Using the spin of an open shell in a 2-RDM bound: 7 electrons in 6 orbitals of the radical [CH2]N(N)OC with its N2–O bond stretched to 3.70 Å

The radical C₂H₇N₂O (SMILES [CH2]N(N)OC, with its heavy atoms numbered from the left), with its N2–O bond stretched from 1.46 to 3.70 Å. Bond lengths in Å: O–C5 1.40; C5–H12 1.09. We keep 7 electrons in 6 localized ROHF/6-31G orbitals of the doublet, and freeze the other 34. Filled in the mean field: 1 = σ(O–C5), 2 = σ(C5–H12), 3 = p(O). Half filled: 4 = p′(O). Empty: 5 = σ*(O–C5), 6 = σ*(C5–H12).

H = Σ h_pq E_pq + ½ Σ (pq|rs)(E_pq E_rs − δ_qr E_ps), where E_pq = a_p†a_q + b_p†b_q, and a and b annihilate up and down electrons. Our bounds are for this finite model, defined by these rounded integrals, with h_pq = h_qp, (pq|rs) = (qp|rs) = (rs|pq) and all others zero. Repulsion integrals under 10 were replaced by their mean field. All energies are in millihartree.
h11 = −4365, h22 = −3000, h33 = −3752, h44 = −3734, h55 = −3111, h66 = −2142, h12 = −126, h13 = 31, h14 = 1, h15 = −435, h16 = −46, h23 = 89, h24 = 89, h25 = 158, h26 = −293, h36 = −101, h45 = 1, h46 = −48, h56 = 99
(11|11) = 805, (11|22) = 394, (11|33) = 638, (11|44) = 636, (11|55) = 684, (11|66) = 399, (22|22) = 687, (22|33) = 286, (22|44) = 286, (22|55) = 434, (22|66) = 632, (33|33) = 778, (33|44) = 701, (33|55) = 549, (33|66) = 291, (44|44) = 779, (44|55) = 551, (44|66) = 290, (55|55) = 648, (55|66) = 439, (66|66) = 629
(12|12) = 13, (13|13) = 54, (14|14) = 50, (15|15) = 181, (16|16) = 13, (25|25) = 26, (26|26) = 157, (34|34) = 38, (35|35) = 25, (45|45) = 26, (56|56) = 24
(11|12) = 15, (11|15) = 100, (11|23) = −14, (11|24) = −18, (11|25) = −37, (11|26) = 90, (11|36) = 21, (11|46) = 14, (11|56) = −16, (22|12) = 14, (22|13) = −16, (22|15) = −86, (22|16) = 23, (22|24) = 25, (22|36) = −24, (22|46) = −11, (22|56) = −14, (33|15) = 179, (33|24) = −25, (33|25) = −28, (33|26) = 41, (33|36) = 51, (33|46) = 21, (33|56) = −14, (44|15) = 180, (44|24) = −29, (44|25) = −27, (44|26) = 42, (44|36) = 44, (44|46) = 24, (44|56) = −13, (55|12) = 11, (55|15) = 32, (55|23) = −10, (55|24) = −10, (55|25) = −24, (55|26) = 105, (55|36) = 14, (55|46) = 12, (66|13) = −10, (66|15) = −86, (66|16) = 17, (66|24) = 22, (66|26) = −11, (66|36) = −25, (66|46) = −11
(12|16) = 11, (12|25) = −16, (12|56) = −14, (13|35) = 30, (13|56) = 11, (14|45) = 32, (15|24) = −14, (15|26) = −36, (15|36) = 27, (16|25) = −13, (16|56) = −16, (23|26) = −12, (25|56) = 21, (26|46) = 12

How cheaply can we narrow the window on the energy E of the lowest doublet, and how much comes from its spin alone? The variational 2-RDM (two-electron reduced density matrix) lower bound, or bootstrap, is a semidefinite program. Its unknowns are the one- and two-body moments (expectation values), and it minimizes ⟨H⟩ under conditions that the true state meets. The moments that it finds, the minimizer, need not be those of any state. They can be taken real, and averaged over spin rotations. For an open shell, averaging over rotations makes the program smaller but the bound weaker. We start with the sum rules ⟨N⟩ = 7, ⟨E_pq N⟩ = 7⟨E_pq⟩ and ⟨S²⟩ = ¾, and with ⟨O†O⟩ ≥ 0 for every O that removes two electrons (the P condition), adds two (Q) or moves one (G). Our plan from the start is to take the state with Sz = S in place of the average over rotations. In the first step we compare that with some cheap conditions, and then we set a target for the gap. At each later step we try further conditions, going on to larger ones, up to a limit, if none gains much. We shortlist them by their results, and from that list keep the cheapest that meets the target, or else the cheapest that gains at least half as much as the best.

For orbital 1, say, α1 = a1†a1, β1 = b1†b1, α1′ = 1 − α1, n1 = E11, m1 = 2 − n1, q1 = n1 − 1, S1 is its spin, and s1 and d1 project on single and double occupation. A configuration lists the number of electrons in each orbital. The upper bound comes from a trial state, here the lowest doublet eigenvector, at −15438.348. Its main configurations, with their weights rounded down, are 222100 97.9%, 202102 0.82%, 022120 0.75%, 122110 0.24%, 112111 0.07%, 121111 0.06%. Numbers are computed in floating point unless they are called proved. Proved bounds are rounded outwards. Unproved energies and gains can be off by 1 in their last digit, as we round them so that they add up. Working uses the printed numbers, an expectation value given without working uses the unrounded moments, and a 0 may be a small number rounded.

Step 1. P, Q and G give −15444.828, which leaves a gap of 6.480. We show a few of the moments, rounded, in units of 10⁻⁴. We mostly pick ones that differ a lot from the trial state's, or that a test below depends on.
moment | meaning | trial state | minimizer
d5 | σ*(O–C5) doubly occupied | 81 | 124
q4 | excess electrons in p′(O) | 3 | 220
s4 | p′(O) singly occupied | 9996 | 9778
S2·S3 | spin correlation of σ(C5–H12) and p(O) | 0 | 12
S4·S5 | spin correlation of p′(O) and σ*(O–C5) | −16 | −37
S4·S6 | spin correlation of p′(O) and σ*(C5–H12) | 0 | 21
E51 | an electron from σ(O–C5) to σ*(O–C5) | −124 | −148
Against the trial state, the minimizer changes the terms of H that move no electrons by +7.64. Among the others, it saves most on moving an electron from σ(O–C5) to σ*(O–C5) (−4.16), then two electrons from σ(O–C5) and p(O) to σ*(O–C5) and σ*(C5–H12) (−2.76), then a pair from σ(O–C5) to σ*(O–C5) (−1.91).

In this step we search separately for inequalities that involve the total spin, and reserve up to two numbered tests for them, even if other kinds of test promise more. To find the other numbered tests, we scan thousands of simple inequalities and equations at the minimizer, and pick a few that it breaks, favouring short ones with a large estimated gain. For contrast, we sometimes add one that it meets.

(1) While σ*(O–C5) holds one electron, the other orbitals have spin 0 or 1, to make ½ in all. Then S5·S = ½(S² + S5² − (S − S5)²) is ¾ or −¼. So S5·S ≥ −¼ s5.
⟨S5·S⟩ = ⟨¾ s5 + S1·S5 + S2·S5 + S3·S5 + S4·S5 + S5·S6⟩ = ¾(7) + (−8) + 2 + 2 + (−37) + (−2) ≈ −38
⟨¼ s5 + S5·S⟩ = ¼(7) + (−38) ≈ −36, which is impossible. The trial state gives 17.6. Mixing in 36/53.6 ≈ 67% of the trial state would repair it, so alone it can close at most that much of the gap.

(2) Let T = S3 + S6, the spin of p(O) and σ*(C5–H12), and R = S − T. They must couple to spin ½, so T·S = ½(S² + T² − R²) is 0 if T² = 0, and otherwise has these ranges: T² = ¾, −¼ to ¾; T² = 2, −½ to 1. So T² − T·S ≥ 0.
⟨T·R⟩ = ⟨S1·S3 + S2·S3 + S3·S4 + S3·S5 + S1·S6 + S2·S6 + S4·S6 + S5·S6⟩ = 9 + 12 + 1 + 2 + 4 + (−2) + 21 + (−2) = 45
With T·S = T² + T·R, ⟨T² − T·S⟩ = ⟨−T·R⟩ = −45, which is impossible. The trial state gives 6.

(3) An odd number of electrons in p′(O) leaves a net spin. With Y = q4 and T = S4 + 2 S5, Y + 2Tz is odd, so its square is at least 1, and averaging over rotations gives 3Y² + 4T² ≥ 3.
⟨Y²⟩ = ⟨1 − s4⟩ = 10000 − 9778 = 222
⟨T²⟩ = ⟨¾ s4 + 3 s5 + 4 S4·S5⟩ = ¾(9778) + 3(7) + 4(−37) = 7206.5
⟨3Y² + 4T² − 3⟩ = 3(222) + 4(7206.5) − 30000 = −508, which is impossible. The trial state gives 225.

Erdahl's T1 condition is ⟨O†O + OO†⟩ ≥ 0 for any sum O of products of three annihilators. The three-body terms cancel. T2 is like T1, but for products of a creator followed by two annihilators. Braces limit O to some orbitals. Three sets in braces give the orbitals for each of O's three factors. Doublet or quartet limits O to that spin. We can ask that a few orbitals have a positive reduced density matrix, with only the electron numbers and spins that the other orbitals can complete. Its higher moments are new unknowns, shared with any other condition on those orbitals.
A condition's cost is its number of Lagrange multipliers: one for an equation or inequality, and r(r + 1)/2 for each spin block with r rows, which makes 2034 for P, Q and G. Its least eigenvalue is that of its matrix at the current minimizer, in the moments' units, with a row for each distinct product of operators. Its gain is the rise in the bound when we add it and solve again. A density matrix has a row for each allowed state. Higher moments are chosen to make the least eigenvalue as large as possible, even where kept conditions share them.
Instead of averaging over rotations, we can take the member |ψ⟩ of the multiplet with Sz = S. Its up and down moments are then separate unknowns, the sum rules say that N↑ − 4, N↓ − 3 and S₊ = Σ a_p†b_p annihilate it, and each block has one change in Sz instead of one spin.
To search for good orbitals for a type of condition, we estimate the gains of many choices, solve with up to three of the most promising, and list the best. Other candidates may just take the orbitals of a numbered test. In all we solve with 14 conditions, and list 10.
condition | cost | least eigenvalue | gain
(1) alone | 1 | – | 0.233
(2) alone | 1 | – | 0.153
(2) for every choice of orbitals | 15 | – | 0.263
density matrix of {4,5} | 15 | −5.3 | 0.278
(3) for every choice of orbitals | 30 | – | 0.231
doublet T2 on {1,5}†{4}{1,5} | 36 | −59 | 0.657
quartet T2 on {1,2,4,5} | 300 | −42 | 1.330
T1 on {1,5}{1,2,5}{2,3,4,5,6} | 583 | −36 | 1.813
T1 on {1,2,3,5,6} | 875 | −28 | 2.693
P, Q and G for Sz = S | 5772 | – | 3.873
Taking Sz = S gains most in this table, but we put a low cap on the others' cost. Adding all of T1 instead would gain 4.392 at a cost of 2695. As planned, we take Sz = S from now on, and the gap falls to 2.607. We set a target of 0.2.

Step 2. The unit is now 10⁻⁵.
moment | meaning | trial state | minimizer
d5 | σ*(O–C5) doubly occupied | 810 | 908
q4 | excess electrons in p′(O) | 28 | 857
m2n5 | holes in σ(C5–H12) times electrons in σ*(O–C5) | 190 | 923
α3 − β3 | spin density of p(O) | 22 | 802
α4 − β4 | spin density of p′(O) | 99640 | 98745

The negative eigenvalues of the whole T1 matrix, over spin orbitals, add up to −4285 in those units, with most weight on products of the orbitals 256 (22%), 134 (7%), 126 (6%) and 246 (5%). Those of T2 add up to −21348, led by 1†26 (5%), 2†26 (4%), 6†26 (4%) and 5†15 (3%).

(4) In a doublet, the spins of σ(O–C5) and σ*(O–C5) are correlated equally along every axis, since 3 S1z S5z − S1·S5 has spin 2, which can't couple ½ to ½.
⟨3 S1z S5z − S1·S5⟩ = ⟨−½ α1′α5 + ½ β1′α5 + ½ α1′β5 + a1†b5†b1a5 − ½ β1′β5⟩ = −½(939) + ½(991) + ½(818) + 62 − ½(1050) = −28, which is impossible.

(5) This tests the amplitude for moving an electron from σ(O–C5) to σ*(O–C5) with the T2 operators u = a5†b1b5, v = a6†b2b5 and w = a4†b4b5, writing (u,v) for ⟨u†v + vu†⟩.
(u,u) = ⟨β1α5′β5 + β1′α5β5′⟩ = ⟨β5 + β1′α5 − β1′β5 − α5β5⟩ = 1068 + 991 − 1050 − 908 = 101
(v,v) = ⟨β2β5α6′ + β2′β5′α6⟩ = ⟨β5 − β2′β5 + β2′α6 − β5α6⟩ = 1068 − 234 + 954 − 190 = 1598
(w,w) = ⟨α4′β4β5 + α4β4′β5′⟩ = ⟨α4 − α4β4 − α4β5 + β4β5⟩ = 99801 − 874 − 1040 + 303 = 98190
(u,v) = ⟨−a6†b1†b2a5⟩ = −285
(u,w) = ⟨−a5†b4†b1a4⟩ = 4073
(v,w) = ⟨−a6†b4†b2a4⟩ = 475
For O = 20u + 4v − w, (O,O) = 400(101) + 16(1598) + 98190 + 160(−285) − 40(4073) − 8(475) = −48162, which is impossible. The trial state gives 12135. So alone it can close at most 48162/60297 ≈ 80% of the gap.

(6) X = α5 + β6 − β2′ takes integer values, so X(X − 1) ≥ 0.
⟨½X(X − 1)⟩ = ⟨β2′ − β2′α5 − β2′β6 + α5β6⟩ = 993 − 341 − 932 + 185 = −95, which is impossible. The trial state gives 46. So alone it can close at most 95/141 ≈ 67% of the gap.

(7) The spin of σ(C5–H12) can't pair fully with σ(O–C5) and p′(O) at once. They have spin j ≤ 1, and its product with a spin ½ is at least −(j + 1)/2. So S2·(S1 + S4) ≥ −s2.
⟨s2 + S1·S2 + S2·S4⟩ = 83 + (−44) + (−21) = 18, so it holds. The trial state gives 58.

T2′ extends T2 by letting each of its two squares add its own single annihilators, on any of the same orbitals, to O. Spin-resolved P, Q and G count only the part of O|ψ⟩ whose spin equals its Sz = M ≥ 0. With O′ = [S₊, O] and O″ = [S₊, O′], its squared norm is ⟨O†O⟩ − ⟨O′†O′⟩/(2M + 2) + ⟨O″†O″⟩/(2(2M + 2)(2M + 3)). The quadrupole sum rules say that all two-body operators of spin 2 have zero expectation in a doublet.
We solve with 17 conditions, and list 12. From a long list like this one we also drop some at random, but never the best of all.
condition | cost | least eigenvalue | gain
(6) alone | 1 | – | 0.042
(5) alone | 1 | – | 0.186
(5) with any coefficients | 6 | −122 | 0.252
T1 on {2,5,6} | 92 | −110 | 0.193
quadrupole sum rules | 120 | – | 0.190
density matrix of {2,5,6} | 218 | – | 0.513
T2 on {1,4,5}†{2}{2,3,6} | 504 | −156 | 0.317
T2′ on {1,5}†{2}{2,3,6} | 620 | −157 | 0.331
density matrices of {1,2,6}, {2,5,6} and {3,4,5} | 654 | – | 0.690
spin-resolved P | 786 | −46 | 0.014
spin-resolved Q | 786 | −21 | 0.011
spin-resolved G | 3294 | −100 | 0.273
We keep the density matrix of {2,5,6}, and the gap falls to 2.094.

Step 3. The unit is now 10⁻⁴.
moment | meaning | trial state | minimizer
s4 | p′(O) singly occupied | 9996 | 9858
m3q4 | holes in p(O) times excess electrons in p′(O) | 2 | 144
α3 − β3 | spin density of p(O) | 2 | 128
α4 − β4 | spin density of p′(O) | 9964 | 9822
E51E63 | electrons from σ(O–C5) to σ*(O–C5) and from p(O) to σ*(C5–H12) | −495 | −761

The negative eigenvalues of T1 add up to −378, led by 256 (18%), 126 (10%), 156 (9%) and 236 (7%). Those of T2 add up to −1735, led by 1†26 (4%), 6†26 (4%), 2†26 (4%) and 2†25 (4%).

(8) This tests the amplitude for moving an electron from σ(O–C5) to σ*(O–C5) with the T1 operators u = b1a4b5, v = a3b3b4 and w = b4a5b5.
(u,u) = ⟨β1α4β5 + β1′α4′β5′⟩ = ⟨β1′ − β1′α4 − β1′β5 + α4β5⟩ = 116 − 99 − 105 + 102 = 14
(v,v) = ⟨α3β3β4 + α3′β3′β4′⟩ = ⟨β4 + α3′β3′ − α3′β4 − β3′β4⟩ = 158 + 9 − 11 − 137 = 19
(w,w) = ⟨β4α5β5 + β4′α5′β5′⟩ = ⟨1 − β4 − α5 − β5 + β4α5 + β4β5 + α5β5⟩ = 10000 − 158 − 117 − 106 + 32 + 27 + 87 = 9765
(u,v) = 0
(u,w) = ⟨a5†b4†b1a4⟩ = −404
(v,w) = ⟨a5†b5†b3a3⟩ = −245
For O = 20u + 9v + w, (O,O) = 400(14) + 81(19) + 9765 + 360(0) + 40(−404) + 18(−245) = −3666, which is impossible. The trial state gives 1183.

We solve with 16 conditions, and list 12.
condition | cost | least eigenvalue | gain
(8) with any coefficients | 6 | −7.7 | 0.095
T1 on {1,3,5} | 92 | −4.9 | 0.089
T2 on {3,6} | 116 | −2.3 | 0.001
quadrupole sum rules | 120 | – | 0.253
T1 on {4}{3,5}{1,3,5} | 144 | −7.7 | 0.107
density matrices of {1,3,5}, {1,4,5} and {2,3,6} | 654 | – | 0.539
density matrices of {1,2,6}, {2,5,6} and {3,4,5} | 654 | – | 0.177
T2 on {2,6}†{1,5}{3,6} | 672 | −12 | 0.256
spin-resolved Q | 786 | −1.8 | 0.016
spin-resolved P | 786 | −3.8 | 0.022
T2′ on {1,2,5,6}†{1,5}{1,5} | 832 | −9.8 | 0.103
spin-resolved G | 3294 | −13 | 0.288
The last addition has raised the gain of the quadrupole sum rules from 0.190 to 0.253. We keep the density matrices of {1,3,5}, {1,4,5} and {2,3,6}, and the gap falls to 1.555.

Step 4.
moment | meaning | trial state | minimizer
s4 | p′(O) singly occupied | 9996 | 9871
m3q4 | holes in p(O) times excess electrons in p′(O) | 2 | 124
α3 − β3 | spin density of p(O) | 2 | 114
α4 − β4 | spin density of p′(O) | 9964 | 9836
E51E63 | electrons from σ(O–C5) to σ*(O–C5) and from p(O) to σ*(C5–H12) | −495 | −631
Against the trial state, the minimizer changes the terms of H that move no electrons by +3.04. Among the others, it saves most on moving two electrons from σ(O–C5) and p(O) to σ*(O–C5) and σ*(C5–H12) (−0.74), then two electrons from σ(O–C5) and σ(C5–H12) to σ*(O–C5) and σ*(C5–H12) (−0.62), then a pair from σ(C5–H12) to σ*(C5–H12) (−0.57).

The negative eigenvalues of T1 add up to −270, led by 256 (20%), 126 (10%), 156 (10%) and 236 (8%). Those of T2 add up to −1146, led by 1†26 (6%), 2†25 (4%), 2†12 (4%) and 2†26 (4%).

(9) X = α4 + β4 − β2′ − β3′ takes integer values, so X(X − 1) ≥ 0.
⟨½X(X − 1)⟩ = ⟨β2′ + β3′ + β2′β3′ − β2′α4 − β2′β4 − β3′α4 − β3′β4 + α4β4⟩ = 106 + 123 + 12 − 102 − 31 − 122 − 120 + 128 = −6, which is impossible. The trial state gives 0.8.

We solve with 20 conditions, and list 12.
condition | cost | least eigenvalue | gain
(9) for every choice of orbitals | 60 | – | 0.015
T2 on {2,4} | 116 | −0.01 | 0.000
quadrupole sum rules | 120 | – | 0.101
density matrix of {2,3,4} | 218 | – | 0.033
density matrices of {1,2,5} and {2,4,6} | 436 | – | 0.356
T1 on {1,2,5,6} | 620 | −13 | 0.460
T2 on {2,6}†{1,5}{3,6} | 672 | −9.2 | 0.153
spin-resolved P | 786 | −2.6 | 0.010
spin-resolved Q | 786 | −1.9 | 0.010
density matrices of {1,2,4}, {1,2,5}, {1,2,6} and {2,4,6} | 872 | – | 0.383
T2 on {2,3,6}†{1,5}{3,6} | 1488 | −11 | 0.272
spin-resolved G | 3294 | −7.2 | 0.118
We keep the density matrices of {1,2,5} and {2,4,6}, and the gap falls to 1.199.

Step 5.
moment | meaning | trial state | minimizer
d5 | σ*(O–C5) doubly occupied | 81 | 86
s4 | p′(O) singly occupied | 9996 | 9875
α3 − β3 | spin density of p(O) | 2 | 110
α4 − β4 | spin density of p′(O) | 9964 | 9842
E51E63 | electrons from σ(O–C5) to σ*(O–C5) and from p(O) to σ*(C5–H12) | −495 | −626

The negative eigenvalues of T1 add up to −222, led by 256 (17%), 126 (13%), 125 (8%) and 236 (7%). Those of T2 add up to −918, led by 1†26 (5%), 6†56 (4%), 5†26 (4%) and 6†16 (4%).

(10) This tests the amplitude for moving an electron from σ(O–C5) to σ*(O–C5) with the T2 operators u = a5†b1b5, v = a6†b2b5, w = a3†b3b5 and x = a4†b4b5.
(u,u) = ⟨β1α5′β5 + β1′α5β5′⟩ = ⟨β5 + β1′α5 − β1′β5 − α5β5⟩ = 16
(v,v) = ⟨β2β5α6′ + β2′β5′α6⟩ = ⟨β5 − β2′β5 + β2′α6 − β5α6⟩ = 169
(w,w) = ⟨α3′β3β5 + α3β3′β5′⟩ = ⟨β3′ − α3′β3′ + α3′β5 − β3′β5⟩ = 111
(x,x) = ⟨α4′β4β5 + α4β4′β5′⟩ = ⟨α4 − α4β4 − α4β5 + β4β5⟩ = 9771
(u,v) = ⟨−a6†b1†b2a5⟩ = −30
(u,w) = ⟨−a5†b3†b1a3⟩ = 10
(u,x) = ⟨−a5†b4†b1a4⟩ = 392
(v,w) = ⟨−a6†b3†b2a3⟩ = −6
(v,x) = ⟨−a6†b4†b2a4⟩ = −22
(w,x) = ⟨−a3†b4†b3a4⟩ = 0
For O = 20u + 3v − 2w − x, (O,O) = 400(16) + 9(169) + 4(111) + 9771 + 120(−30) − 80(10) − 40(392) − 12(−6) − 6(−22) + 4(0) = −1740, which is impossible. The trial state gives 710.

We solve with 17 conditions, and list 11.
condition | cost | least eigenvalue | gain
(10) with any coefficients | 10 | −5.2 | 0.138
quadrupole sum rules | 120 | – | 0.132
T1 on {1,2,5,6} | 620 | −7.6 | 0.260
spin-resolved P | 786 | −1.5 | 0.013
spin-resolved Q | 786 | −2.3 | 0.012
T2 on {1,2,3} | 1422 | −1.6 | 0.002
T2′ on {2,5,6}†{2,5}{1,2,5} | 1812 | −7.3 | 0.136
T2′ on {1,2,3} | 1896 | −1.9 | 0.004
T1 on {1,2,3,5,6} | 2660 | −10 | 0.622
spin-resolved G | 3294 | −6.7 | 0.067
T2 on {1,2,5,6}†{1,2}{1,2,5,6} | 5112 | −9.8 | 0.238
The last addition has raised the gain of the quadrupole sum rules from 0.101 to 0.132. We keep T1 on {1,2,3,5,6}, and the gap falls to 0.577.

Step 6. The unit is now 10⁻⁵.
moment | meaning | trial state | minimizer
q4 | excess electrons in p′(O) | 28 | 388
s4 | p′(O) singly occupied | 99955 | 99578
α3 − β3 | spin density of p(O) | 22 | 333
α4 − β4 | spin density of p′(O) | 99640 | 99239
E51E63 | electrons from σ(O–C5) to σ*(O–C5) and from p(O) to σ*(C5–H12) | −4947 | −5770

The negative eigenvalues of T1 add up to −835, led by 256 (16%), 126 (15%), 345 (8%) and 145 (7%). Those of T2 add up to −3722, led by 6†56 (5%), 5†15 (5%), 5†26 (4%) and 1†26 (4%).

(11) In a doublet, the spins of p(O) and σ*(C5–H12) are correlated equally along every axis, since 3 S3z S6z − S3·S6 has spin 2, which can't couple ½ to ½.
⟨3 S3z S6z − S3·S6⟩ = ⟨−½ α3′α6 + ½ β3′α6 + ½ α3′β6 + a3†b6†b3a6 − ½ β3′β6⟩ = −½(53) + ½(45) + ½(7) + 46 − ½(101) = −5, which is impossible.

We solve with 13 conditions, and list 11.
condition | cost | least eigenvalue | gain
quadrupole sum rules | 120 | – | 0.050
T1 on {1,2,5,6} | 620 | 2.7 | 0.000
spin-resolved Q | 786 | −12 | 0.009
spin-resolved P | 786 | −4.3 | 0.001
density matrices of {1,2,3}, {1,2,4}, {1,2,6} and {1,3,4} | 872 | – | 0.009
T2 on {1,2,4} | 1422 | −0.56 | 0.000
spin-resolved G | 3294 | −32 | 0.029
T2′ on {1,4,5,6}†{1,4}{5,6} | 3464 | −4.2 | 0.003
all of T1 | 8610 | −52 | 0.248
T2′ on {2,3,4,5,6}†{2,3,4}{2,4,6} | 13140 | −65 | 0.028
T2 on {1,2,4,5,6}†{1,2,5,6}{1,2,5,6} | 13140 | −41 | 0.022
The last addition has cut the gain of T1 on {1,2,5,6} from 0.260 to 0.000. We keep all of T1, and the gap falls to 0.329.

We stop here, at our limit of six steps.

The bound falls short of the target. All three spin-resolved conditions and the quadrupole sum rules, in place of our additions, would leave 2.196. Leaving out each addition in turn would lose 0.010, 0.036, 0.009, 0.000 and 0.248. For comparison, P, Q and G for Sz = S would leave 0.413 with all of T1 at a cost of 8610, or 0.012 with all of T2′ at a cost of 109632.

For the conditions that we kept, the Lagrange multipliers write H as a constant plus terms with nonnegative expectation values (a sum-of-squares certificate, too long to print). Rounding them and the trial state, checking in exact arithmetic and rounding the result outwards proves −15438.677 ≤ E ≤ −15438.347.
Evaluating the certificate in the trial state shows where the remaining gap is, rounded so as to add up: 0.006 in P, 0.037 in Q, 0.115 in G, 0.007 in the density matrix of {2,5,6}, 0.034 in the density matrices of {1,3,5}, {1,4,5} and {2,3,6}, 0.014 in the density matrices of {1,2,5} and {2,4,6} and 0.116 in all of T1. The other condition has under 0.001.